Counting the vibrational levels of ¹³²Xe–²⁰Ne

Let ρ = r/(4.2 Å) > 0 be the scaled separation in ¹³²Xe–²⁰Ne, and u = 1/ρ. Without rotation, in cm⁻¹,

H = −B d²/dρ² + V, B = 0.05505, V = −14u⁶ − 81.3u⁸ + 40u¹⁰ + 18.9u¹².

B belongs to the reduced mass 17.36 daltons. V was fitted to counterpoise-corrected CCSD(T) energies in a diffuse triple-zeta basis from 3.5 to 7.9 Å (rms error 1% of the depth), so its coefficients are not the true long-range constants. The rounded numbers define H, whose continuum starts at 0.

Bound the number N of negative eigenvalues, and the scattering length of this model. All claims are about this model, not about experiment.

Bounds on the scattering length, and figures marked "at least" or "at most", are rounded outwards (lower ones down, upper ones up).

The substitution ψ(ρ) = ρφ(u) turns ⟨H⟩/B into ∫(φ′² + qφ²)du, where bound states have φ(0) = 0, and

q = V/(Bu⁴) ≈ −254.3u² − 1477u⁴ + 726.6u⁶ + 343.3u⁸.

The long tail is now a finite well, since q ≥ 0 beyond u ≈ 1.17581. Bargmann's bound is the integral of u|q| over that well, about 121.52 + 650.44 − 331.83 − 173.41 = 266.72, so N ≤ 266.

The curve Au¹⁰ − Cu⁶ is solvable at zero energy, by u·exp(−√(A/B)u⁴/4) times Laguerre polynomials, and gains a level each time C/√(AB) passes 5, 13, 21, …. It lies under V for A = 31 and C = 67.57, as 53.57 − 81.3u² + 9u⁴ + 18.9u⁶ ≥ 0. Then C/√(AB) = 51.72, so N ≤ 6.

By Sturm's oscillation theorem, N is the number of nodes of the solution of φ″ = qφ that decays into the repulsive wall; it need not vanish at u = 0. Enclose q between staircases and integrate from a point beyond which q ≥ 0. The higher staircase, started with φ = 0, raises H and can only lose nodes. The lower one, started with φ′ = 0, can only gain them. On 5 steps of 0.24, with the phase 0.24√(−q) of each step in units of π:

u | q at most | phase | nodes so far | q at least | phase | nodes so far
1.2 to 0.96 | 218 | – | 0 | −673 | 1.98 | 2
0.96 to 0.72 | −402 | 1.53 | 1 | −673 | 1.98 | 4
0.72 to 0.48 | −127 | 0.86 | 2 | −403 | 1.53 | 5
0.48 to 0.24 | −19 | 0.33 | 3 | −128 | 0.86 | 6
0.24 to 0 | 0 | – | 3 | −20 | 0.34 | 7

These staircases give 3 ≤ N ≤ 7. Once the two counts agree, no level crosses zero between the staircases, and the scattering length −4.2φ′(0)/φ(0) Å lies between theirs. Starting from u = 1.4:

steps | N | scattering length (Å) | time
16 | 4 to 6 | no bound | 30 ms
64 | 5 | [1, 12] | 100 ms
256 | 5 | [5.9, 8.3] | 10 ms
1024 | 5 | [6.83, 7.40] | 50 ms
4096 | 5 | [7.04, 7.19] | 200 ms

So ¹³²Xe–²⁰Ne has exactly 5 vibrational levels in this model. Bargmann's integral is 53.3 times that, and the solvable curve has 1 too many. The semiclassical count, the integer part of ∫√(−q)du/π + 3/8 = 5.573, is right. Gribakin and Flambaum's estimate of the length is 8.01696(1 − tan 5.0729152π) = 6.148 Å, which is too low by at least 0.89 Å. Some other isotopes, with 4096 steps:

pair | B | semiclassical | N | scattering length (Å)
¹³¹Xe–²¹Ne | 0.05283 | 5.68 | 5 | [3.93, 4.14]
¹³²Xe–²¹Ne | 0.05277 | 5.68 | 5 | [3.83, 4.03]
¹²⁹Xe–²²Ne | 0.05086 | 5.78 | 5 | [−0.77, −0.39]
¹³²Xe–²²Ne | 0.0507 | 5.79 | 5 | [−1.33, −0.93]

Gaps and ratios use the printed bounds unless stated. Intermediate decimals and uncertified values are each rounded from full precision.